Cutting a C₁₄H₁₄ hydrocarbon with one hexagon into fragments: lower bounds in the Hubbard model

The molecule is C₁₄H₁₄, with the SMILES C=CC=C1C=C(C=C)C=C(C=C)C1=C. Its 14 carbons, numbered in that order, have one π orbital each, and the 14 bonds are 1–2–…–8, 9–10–11–12, 13–14, 4–13, 6–9 and 10–13. The Hamiltonian is H = −Σ tᵢⱼhᵢⱼ + U Σ nᵢ↑nᵢ↓, where hᵢⱼ = Σσ (c†ᵢσ cⱼσ + h.c.) hops along a bond. The hopping tᵢⱼ is 0.9 on 2–3, 4–5, 4–13, 6–7, 6–9, 10–11 and 10–13, and 1.1 on the other bonds, with U = 2.

We bound E₀, the lowest energy of this finite lattice model with 14 π electrons, using interacting pieces of at most six atoms.

Bounds are rounded outwards (lower ones down, upper ones up), unless marked “about”. Gaps and percentages come from the printed numbers.

From above, the best determinant found, which breaks spin symmetry with |n↑ − n↓| up to 0.49, gives −11.018 and a matrix-product state of bond dimension 200 gives E₀ ≤ −12.117, with a hopping energy of −16.8. For a lower bound, put xᵢ = nᵢ − 1 and qᵢ = xᵢ²/2. Since Σxᵢ = 0, the on-site terms equal 2Σqᵢ. If H is cut into pieces, E₀ is at least the sum of their lowest eigenvalues, each taken over all electron numbers N and spins S (Anderson's bound).

Start with the stars (an atom and its neighbours). A piece that lies inside a larger one is dropped. Each term is shared equally among those of the 10 pieces that contain it. Like pieces share a row.

piece | how many | N, S | energy ≥
−1.1h₁₂ − 0.45h₂₃ + 2q₁ + q₂ + (2/3)q₃ | 1 | 3, 1/2 | −1.71482
−0.45h₂₃ − 0.55h₃₄ + q₂ + (2/3)q₃ + 0.5q₄ | 1 | 3, 1/2 | −1.05685
−0.55h₃₄ − 0.45(h₄₅ + h₄,₁₃) + (2/3)(q₃ + q₅ + q₁₃) + 0.5q₄ | 1 | 4, 1 | −1.32260
−0.45h₄₅ − 0.55h₅₆ + 0.5(q₄ + q₆) + (2/3)q₅ | 2 | 3, 1/2 | −1.10646
−0.45(h₄,₁₃ + h₁₀,₁₃) − 1.1h₁₃,₁₄ + 0.5(q₄ + q₁₀) + (2/3)q₁₃ + 2q₁₄ | 1 | 4, 1 | −1.94102
−0.55h₅₆ − 0.45(h₆₇ + h₆₉) + (2/3)(q₅ + q₉) + 0.5q₆ + q₇ | 2 | 4, 1 | −1.29525
−0.45h₆₇ − 1.1h₇₈ + 0.5q₆ + q₇ + 2q₈ | 2 | 3, 1/2 | −1.72249

So E₀ ≥ −1.71482 − 1.05685 − 1.32260 − 2×1.10646 − 1.94102 − 2×1.29525 − 2×1.72249 = −14.28369. The pieces' ground states disagree: ⟨h₂₃⟩ is 0.66 in {1, 2, 3} but 1.01 in {2, 3, 4} (the trial state has 0.78), and ⟨q₄⟩ is 0.051 in {4, 10, 13, 14} but 0.215 in {3, 4, 5, 13} (the trial state has 0.186). Moving a little of a term to the piece where it contributes the higher energy raises the sum.

The next table tunes the shares, then adds a free-electron piece that spans the whole graph (its minimum is −Σ|one-electron levels|), and then lets overlapping pieces trade terms Sᵢ·Sⱼ, xᵢxⱼ and longer hops that cancel in the sum. A linking piece is a bond that those rings miss, with its neighbours if that makes at most six.

pieces | how many | atoms in each | equal | tuned | free piece | trades | gap/hopping energy | seconds
bonds | 14 | 2 | −21.909 | −21.862 | −15.421 | −15.421 | 20% | 3.2
stars | 10 | 3–4 | −14.284 | −13.042 | −13.029 | −12.982 | 5.1% | 3.5
connected triples | 18 | 3 | −15.749 | −14.264 | −13.627 | −13.606 | 8.9% | 5.5
hexagons with linking pieces | 6 | 4–6 | −13.989 | −12.804 | −12.804 | −12.658 | 3.2% | 11
connected sets of four | 27 | 4 | −15.952 | −12.968 | −12.960 | −12.776 | 3.9% | 20
bonds with all their neighbours | 10 | 4–6 | −14.492 | −12.814 | −12.808 | −12.478 | 2.1% | 28

For the bonds with all their neighbours, the three steps remove 71%, 0.3% and 14% of the equal shares' gap. Without the free piece, the tuned bonds do worse than simply dropping U, which gives about −17.96.

Here is a whole certificate on the hexagons with linking pieces, with the shares from the column “tuned” rounded. A piece's slack is its mean in the trial state less its bound.

piece | copies | N, S | energy ≥ | slack
−1.1h₁₂ − 0.85h₂₃ − 0.15h₃₄ + 2q₁ + 2.05q₂ + q₃ − 0.25q₄ | 1 | 3, 1/2 or 5, 1/2 | −2.029 | 0.079
−0.05h₂₃ − 0.95h₃₄ − 0.65h₄₅ − 0.5h₄,₁₃ − 0.05q₂ + q₃ + 2.3q₄ | 1 | tie, 4 to 6 electrons | −1.877 | 0.181
−0.25h₄₅ + 0.05h₄,₁₃ − 0.55(h₅₆ + h₆₉) − 0.5h₉,₁₀ − 0.1h₁₀,₁₃ − 0.05q₄ + 1.4q₅ + 0.55q₆ + 1.6q₉ + 0.35q₁₀ | 1 | 6, 0 | −1.758 | 0.195
−0.45h₄,₁₃ − 0.5h₁₀,₁₃ − 1.1h₁₃,₁₄ + 2.05q₁₃ + 2q₁₄ | 1 | tie, 3 to 5 electrons | −1.773 | 0.056
−0.55h₅₆ − 0.9h₆₇ − 0.35h₆₉ − 1.1h₇₈ + 0.6q₅ + 1.45q₆ + 2(q₇ + q₈) − 0.1q₉ | 1 | 4, 0 or 6, 0 | −2.706 | 0.111
−0.6h₉,₁₀ − 0.9h₁₀,₁₁ − 0.3h₁₀,₁₃ − 1.1h₁₁,₁₂ + 0.5q₉ + 1.65q₁₀ + 2(q₁₁ + q₁₂) − 0.05q₁₃ | 1 | 4, 0 or 6, 0 | −2.707 | 0.109

So E₀ ≥ −2.029 − 1.877 − 1.758 − 1.773 − 2.706 − 2.707 = −12.850. The slacks add up to 0.731, which is this certificate's gap up to rounding, and 27% of that lies in the piece on {4, 5, 6, 9, 10, 13}. The best entry in the table of all the cuts gives −12.478 ≤ E₀ ≤ −12.117.